Euler–Rayleigh sums for a confined well on the line

(a) A particle on the line is kept in |x| < 1, with ∂ψ/∂n = −ψ at |x| = 1. It has H = p² − λv, with ħ = 1 and v = |x|(1 − |x|). Enclose the coupling λ₁ above which it has a negative level. Also bound the next such coupling λ₂ with the same symmetry.
(b) Enclose the coupling λ₁ above which it has a negative level among odd states. The rest is as in (a).

Bounds are rounded outwards (lower ones down, upper ones up). Gaps and percentages come from the rounded numbers as printed.

(a) The lowest state f is even, so work on 0 < x < 1. The wall sets f′(1) = −f(1). The regular solution of −f″ = λvf is Σ(−λ)ᵏfₖ, with f₀ = 1, and each xⁿ in vfₖ puts xⁿ⁺²/((n + 1)(n + 2)) into fₖ₊₁. With cₖ = fₖ(1) + fₖ′(1), Σ(−λ)ᵏcₖ is entire of order ½ and equals Π(1 − λ/λⱼ). Newton's identities give sₖ = Σλⱼ⁻ᵏ, and sₖ^(−1/k) < λ₁ < sₖ₋₁/sₖ.

Order 1:
  f₁ = x³/6 − x⁴/12
  c₁ = 2/3 − 5/12 = 1/4
  s₁ = c₁ = 1/4
so λ₁ ≥ 4.

Order 2:
  f₂ = x⁶/180 − x⁷/168 + x⁸/672
  c₂ = 7/180 − 1/21 + 3/224 = 47/10080
  s₂ = c₁s₁ − 2c₂ = 1/16 − 47/5040 = 67/1260
so λ₁ ≥ 4.3365 and λ₁ ≤ 4.7015.

Order 3:
  f₃ = x⁹/12960 − 29x¹⁰/226800 + x¹¹/14784 − x¹²/88704
  c₃ = 1/1296 − 319/226800 + 1/1232 − 13/88704 = 67/2217600
  s₃ = c₁s₂ − c₂s₁ + 3c₃ = 67/5040 − 47/40320 + 67/739200 = 1129/92400
so λ₁ ≥ 4.34169 and λ₁ ≤ 4.35194.

So 4.34169 ≤ λ₁ ≤ 4.35194, a gap of 0.24% of λ₁ itself. Numerically (uncertified) λ₁ ≈ 4.341845. On the same scale the lower bounds 4.00000, 4.33650 and 4.34169 miss it by 7.9%, 0.12% and 0.0036%, and the upper bounds 4.70150 and 4.35194 by 8.3% and 0.23%.

Removing the first term from s₂, which works best, gives λ₂ ≥ (67/1260 − 1/4.35194²)^(−1/2) ≥ 51.6, against about 93.5 (uncertified).

(b) Writing ψ = xf(|x|) makes f a radial function in 3 dimensions, with ∇²f = f″ + 2f′/x and weight x². Below, x stands for |x|. The wall sets f′(1) = −2f(1). The regular solution of −∇²f = λvf is Σ(−λ)ᵏfₖ, with f₀ = 1, and each xⁿ in vfₖ puts xⁿ⁺²/((n + 2)(n + 3)) into fₖ₊₁. With cₖ = fₖ(1) + fₖ′(1)/2, Σ(−λ)ᵏcₖ is entire of order ½ and equals Π(1 − λ/λⱼ).

Order 1:
  f₁ = x³/12 − x⁴/20
  c₁ = 5/24 − 3/20 = 7/120
  s₁ = c₁ = 7/120
so λ₁ ≥ 17.14.

Order 2:
  f₂ = x⁶/504 − x⁷/420 + x⁸/1440
  c₂ = 1/126 − 3/280 + 1/288 = 1/1440
  s₂ = c₁s₁ − 2c₂ = 49/14400 − 1/720 = 29/14400
so λ₁ ≥ 22.28 and λ₁ ≤ 28.97.

Order 3:
  f₃ = x⁹/45360 − x¹⁰/25200 + 31x¹¹/1330560 − x¹²/224640
  c₃ = 11/90720 − 1/4200 + 403/2661120 − 7/224640 = 1783/518918400
  s₃ = c₁s₂ − c₂s₁ + 3c₃ = 203/1728000 − 7/172800 + 1783/172972800 = 50321/576576000
so λ₁ ≥ 22.544 and λ₁ ≤ 23.076.

So 22.544 ≤ λ₁ ≤ 23.076, a gap of 2.4% of λ₁ itself. Numerically (uncertified) λ₁ ≈ 22.5692. On the same scale the lower bounds 17.140, 22.280 and 22.544 miss it by 24%, 1.3% and 0.11%, and the upper bounds 28.970 and 23.076 by 28% and 2.2%.

Removing the first term from s₂, which works best, gives λ₂ ≥ (29/14400 − 1/23.076²)^(−1/2) ≥ 85.7, against about 154.3 (uncertified).